Bottom of the lowest band, from local energies, in a tetragonal lattice with space group P4̄2₁m

A particle in the infinite continuum has H = −∇² + V, where

V = −0.05 C₁ + 0.05 C₂ + 0.05 C₃
C₁ = cos z
C₂ = cos x sin z − cos y sin z
C₃ = sin x sin y sin z

The coordinates are the phases bᵢ·r of the cell's reciprocal basis, so ∇² = ∂x² + ∂y² + 0.25∂z², with energies in units of ħ²b₁²/2m. Reciprocal vectors G = (h, j, l) have integer entries, and |G|² = h² + j² + 0.25l². Bound the least energy E₀, which is measured from V's mean.

Bounds are rounded outwards (lower ones down, upper ones up). Percentages come from the printed numbers.

Term by term V ≥ −(0.05×1 + 0.05×2 + 0.05×1) = −0.2, and subdividing the cell proves V ≥ v = −0.112. To improve on E₀ ≥ −0.112, write H = (∇ + ∇S)†·(∇ + ∇S) + ε, with S real and periodic. Here ε = V + ∇²S − |∇S|² is the local energy of exp(−S). The first term is nonnegative and annihilates exp(−S), so min ε ≤ E₀ ≤ max ε (Barta).

Build S from C₁, C₂ and C₃. Each symmetrized wave C below has −∇²C = tC, so its coefficient in ∇Cᵢ·∇Cⱼ is that in CᵢCⱼ times (tᵢ + tⱼ − t)/2.

wave | t | size at most
C₁ | 0.25 | 1
C₂ | 1.25 | 2
C₃ | 2.25 | 1
C₄ = cos 2z | 1 | 1
C₅ = cos x cos y | 2 | 1
C₆ = cos x sin 2z − cos y sin 2z | 2 | 2
C₇ = cos x cos y cos 2z | 3 | 1
C₈ = sin x sin y sin 2z | 3 | 1
C₉ = cos 2x + cos 2y | 4 | 2
C₁₀ = sin 2x sin y − sin x sin 2y | 5 | 2
C₁₁ = cos 2x cos 2z + cos 2y cos 2z | 5 | 2
C₁₂ = sin 2x sin y cos 2z − sin x sin 2y cos 2z | 6 | 2
C₁₃ = cos 2x cos 2y | 8 | 1
C₁₄ = cos 2x cos 2y cos 2z | 9 | 1

C₁² = 1/2 + (1/2) C₄, so |∇C₁|² = 1/8 − (1/8) C₄
C₁C₂ = (1/2) C₆, so ∇C₁·∇C₂ = −(1/8) C₆
C₁C₃ = (1/2) C₈, so ∇C₁·∇C₃ = −(1/8) C₈
C₂² = 1/2 − (1/2) C₄ − C₅ + C₇ + (1/4) C₉ − (1/4) C₁₁, so |∇C₂|² = 5/8 − (3/8) C₄ − (1/4) C₅ − (1/4) C₇ − (3/16) C₉ + (5/16) C₁₁
C₂C₃ = (1/4) C₁₀ − (1/4) C₁₂, so ∇C₂·∇C₃ = −(3/16) C₁₀ + (5/16) C₁₂
C₃² = 1/8 − (1/8) C₄ − (1/8) C₉ + (1/8) C₁₁ + (1/8) C₁₃ − (1/8) C₁₄, so |∇C₃|² = 9/32 − (7/32) C₄ − (1/32) C₉ − (1/32) C₁₁ − (7/32) C₁₃ + (9/32) C₁₄

For S = s₁C₁ + s₂C₂ + s₃C₃, ε has mean −0.125 s₁² − 0.625 s₂² − 0.28125 s₃², and its terms include C₁ times −0.05 − 0.25 s₁, C₂ times 0.05 − 1.25 s₂ and C₃ times 0.05 − 2.25 s₃.

The coefficients −0.2, 0.04 and 1/45 would make ∇²S cancel V. Tuned for a term-by-term estimate, S = −0.2 C₁ + 0.04 C₂ + 0.022 C₃ gives
ε = −0.006136125 + 0.0005 C₃ + 0.005705875 C₄ + 0.0004 C₅ − 0.002 C₆ + 0.0004 C₇ − 0.0011 C₈ + 0.000315125 C₉ + 0.00033 C₁₀ − 0.000484875 C₁₁ − 0.00055 C₁₂ + 0.000105875 C₁₃ − 0.000136125 C₁₄.
The waves add up to at most 0.015708 in size, so E₀ ≥ −0.02185.

Tuned for the true minimum, S = −0.17 C₁ + 0.039 C₂ + 0.022 C₃ gives
ε = −0.00469925 − 0.0075 C₁ + 0.00125 C₂ + 0.0005 C₃ + 0.00428875 C₄ + 0.00038025 C₅ − 0.0016575 C₆ + 0.00038025 C₇ − 0.000935 C₈ + 0.0003003125 C₉ + 0.00032175 C₁₀ − 0.0004601875 C₁₁ − 0.00053625 C₁₂ + 0.000105875 C₁₃ − 0.000136125 C₁₄.
Subdivision proves −0.01258 ≤ ε ≤ 0.0079 everywhere.

Since min ε is concave in S, it can be maximized numerically, and then proved by subdivision. The listed waves join S in order of their terms' sizes in the last ε above. The shortfall is measured from the upper end of −0.0060336 ≤ E₀ ≤ −0.0060335, which Ritz's method and a Schur complement give in 611 fully symmetric functions (the ground state is positive, so it has that symmetry).

waves in S | rounded coefficients of C₁, C₂, C₃ | E₀ ≥ | relative shortfall | time
C₁, C₂ and C₃ | −0.17, 0.039, 0.022 | −0.01237 | 105% | 51 ms
+ C₄, C₆ | −0.20, 0.040, 0.022 | −0.00819 | 36% | 68 ms
+ C₈, C₁₁, C₁₂ | −0.20, 0.040, 0.022 | −0.00746 | 24% | 0.2 s
+ C₅, C₇, C₉, C₁₀, C₁₃, C₁₄ | −0.20, 0.040, 0.022 | −0.00659 | 9.2% | 0.4 s
+ 14 more from the previous row's ε | −0.20, 0.040, 0.022 | −0.006095 | 1.0% | 0.6 s

Add one wave to C₁, C₂ and C₃ and optimize again, for six of the eleven others. C₄ with a rounded coefficient of 0.0038 gives E₀ ≥ −0.00942 (removing 47% of the shortfall), C₁₀ with 0.00012 gives −0.01172 (10%), C₁₁ with −0.00016 gives −0.01193 (6.9%) and C₁₂ with −0.00013 gives −0.01173 (10%). C₆ and C₈ each remove little or nothing.

Second-order perturbation theory gives −0.05²×(1/2)/0.25 − 0.05²×(1/2)/1.25 − 0.05²×(1/8)/2.25 ≈ −0.006139, which is provably too low, by about 1.7% of |E₀|.